¹⁰⁷Te in the d5/2–g7/2 shell model with a Gaussian force, spin 9/2

¹⁰⁷Te is modelled as two protons and five neutrons outside an inert ¹⁰⁰Sn core, in the finite basis of the orbits 1d5/2 and 0g7/2 at ε = 0 and 0.2 MeV. They interact only through the force v exp(−r₁₂²/(0.6 b)²), for oscillator orbitals of length b, with v = −72, −48, 0 and 0 MeV in triplet-even, singlet-even, triplet-odd and singlet-odd states. Bound E, the lowest of the 1,847 levels with spin I = 9/2.

Bounds are rounded outwards (lower ones down, upper ones up). Gaps come from the printed numbers, and each set of other percentages is rounded to sum to 100%, counting any unlisted rest.

Diagonal elements of the interaction V, in MeV:
d5/2–d5/2, J = 0…5: −0.91, −0.76, −0.26, −0.52, −0.13, −0.96
d5/2–g7/2, J = 1…6: −1.47, −0.62, −0.43, −0.41, −0.22, −0.59 (T = 0) and 0, −0.04, −0.01, −0.10, −0.01, −0.34 (T = 1)
g7/2–g7/2, J = 0…7: −0.99, −0.88, −0.30, −0.46, −0.15, −0.49, −0.08, −1.07
Between J = 0 pairs in d5/2, g7/2, V ≈ [−0.91, −0.43; −0.43, −0.99].

Average over all determinants of protons (d5/2)², neutrons (d5/2)⁵. Pair counts times means of the unrounded V, isospin 0 then 1, are (35/6)·(−0.78593) + (91/6)·(−0.22288) for d5/2–d5/2. With Σε = 0, this centroid, taken without regard to spin, is −7.96.

H is the sum over 21 pairs of V + (ε₁ + ε₂)/6, whose lowest eigenvalues, with their (J, T), are at least −1.729 (1, 0), −1.345 (0, 1), −1.002 (7, 0) and −0.973 (5, 0). So E ≥ 21·(−1.729) ≥ −36.31. By Sasaki's bound one pair state holds at most (7 − 1)/2 = 3 pairs, so filling the multiplets gives E ≥ 9·(−1.729) + 9·(−1.345) + 3·(−1.002) ≥ −30.68.

Minimizing ⟨H⟩ over two-body density matrices that obey necessary conditions gives a lower bound. Coupled to good angular momentum, the matrix has 43 entries, with ⟨I²⟩ = 99/4 (which fixes the spin only on average) and ⟨T²⟩ ≥ 15/4. D, Q and G require ⟨O†O⟩ ≥ 0 for O = aa, a†a† and a†a, and T1 and T2 require ⟨O†O + OO†⟩ ≥ 0 for a†a†a† and a†a†a, in blocks labelled by the rank and isospin of O. Where a row's optimum clearly violates a block not yet imposed, one is named. The last row gives up isospin averaging, to fix exactly Z = 2 valence protons.
conditions | blocks, largest size | E ≥ | gap | violated eigenvalue | time
D | 14, 3 | −22.70 | 1468% | G(1, 0): −1.1 | 20 ms
DQ | 28, 3 | −22.70 | 1468% | G(1, 0): −1.1 | 40 ms
DG | 30, 4 | −12.20 | 351% | T2(3/2, 1/2): −0.14 | 50 ms
DQG | 44, 4 | −12.20 | 351% | T2(3/2, 1/2): −0.14 | 70 ms
+T1 | 63, 17 | −12.20 | 351% | T2(3/2, 1/2): −0.14 | 0.2 s
+T2 | 84, 49 | −10.81 | 203% | – | 0.6 s
+sharp Z | 88, 97 | −10.15 | 133% | – | 5 s
From above, diagonalization (9,891 states, 0.8 s) gives −8.90. So −10.15 ≤ E ≤ −8.90 MeV, with the lower bound from the +sharp Z row, whose own certificate isn't printed. Gaps to that upper bound are shares of 0.94 MeV, the trial state's gain below the centroid.

In the trial state, the DQG certificate's squares make up its gap of 3.30 MeV (G 71%, D 29%). Of its 16 G blocks, these matter most. Listed, from unrounded values, are the lowest eigenvalue at the DQ optimum, the MeV lost if the block is dropped, its squares' value in the trial state, and the main transitions in its leading square.
block | eigenvalue | loss | value | transitions
(5, 0) | −1.03 | 1.4 | 0.71 | 29% g7/2→g7/2, 28% g7/2→d5/2, 23% d5/2→d5/2
(1, 0) | −1.05 | 1.3 | 0.25 | 57% g7/2→d5/2, 19% d5/2→d5/2, 15% g7/2→g7/2
(3, 0) | −1.03 | 1.1 | 0.42 | 54% g7/2→g7/2, 27% d5/2→d5/2, 12% g7/2→d5/2
(1, 1) | −0.52 | 0.43 | 0.89 | 43% g7/2→g7/2, 24% g7/2→d5/2, 19% d5/2→g7/2
(0, 1) | −0.33 | 0.023 | 0.02 | 79% g7/2→g7/2, 21% d5/2→d5/2
(6, 0) | −0.56 | 0.013 | 0.04 | 55% g7/2→d5/2, 45% d5/2→g7/2

The orbits' occupations (uncertified), and the number of pairs in the fullest J = 0 isotriplet:
optimum | d5/2 | g7/2 | pairs
DQ | 3.08 | 3.92 | 11.86
DQG | 3.31 | 3.69 | 1.89
+T1 | 3.31 | 3.69 | 1.89
+T2 | 3.76 | 3.24 | 1.86
diagonalization | 5.53 | 1.47 | 1.34

The lowest level of each of these spins, with the same H, has these two lower bounds and upper bound:
I | DQG | +T2, proton number fixed exactly | E ≤
1/2 | −12.34 | −10.34 | −8.63
3/2 | −12.32 | −10.32 | −9.01
5/2 | −12.29 | −10.28 | −9.50
7/2 | −12.25 | −10.22 | −9.39
9/2 | −12.20 | −10.15 | −8.90
11/2 | −12.14 | −10.06 | −8.80
13/2 | −12.06 | −9.94 | −8.59
These figures can't order I = 1/2, 3/2, 7/2, 9/2, 11/2 or 13/2 against I = 5/2.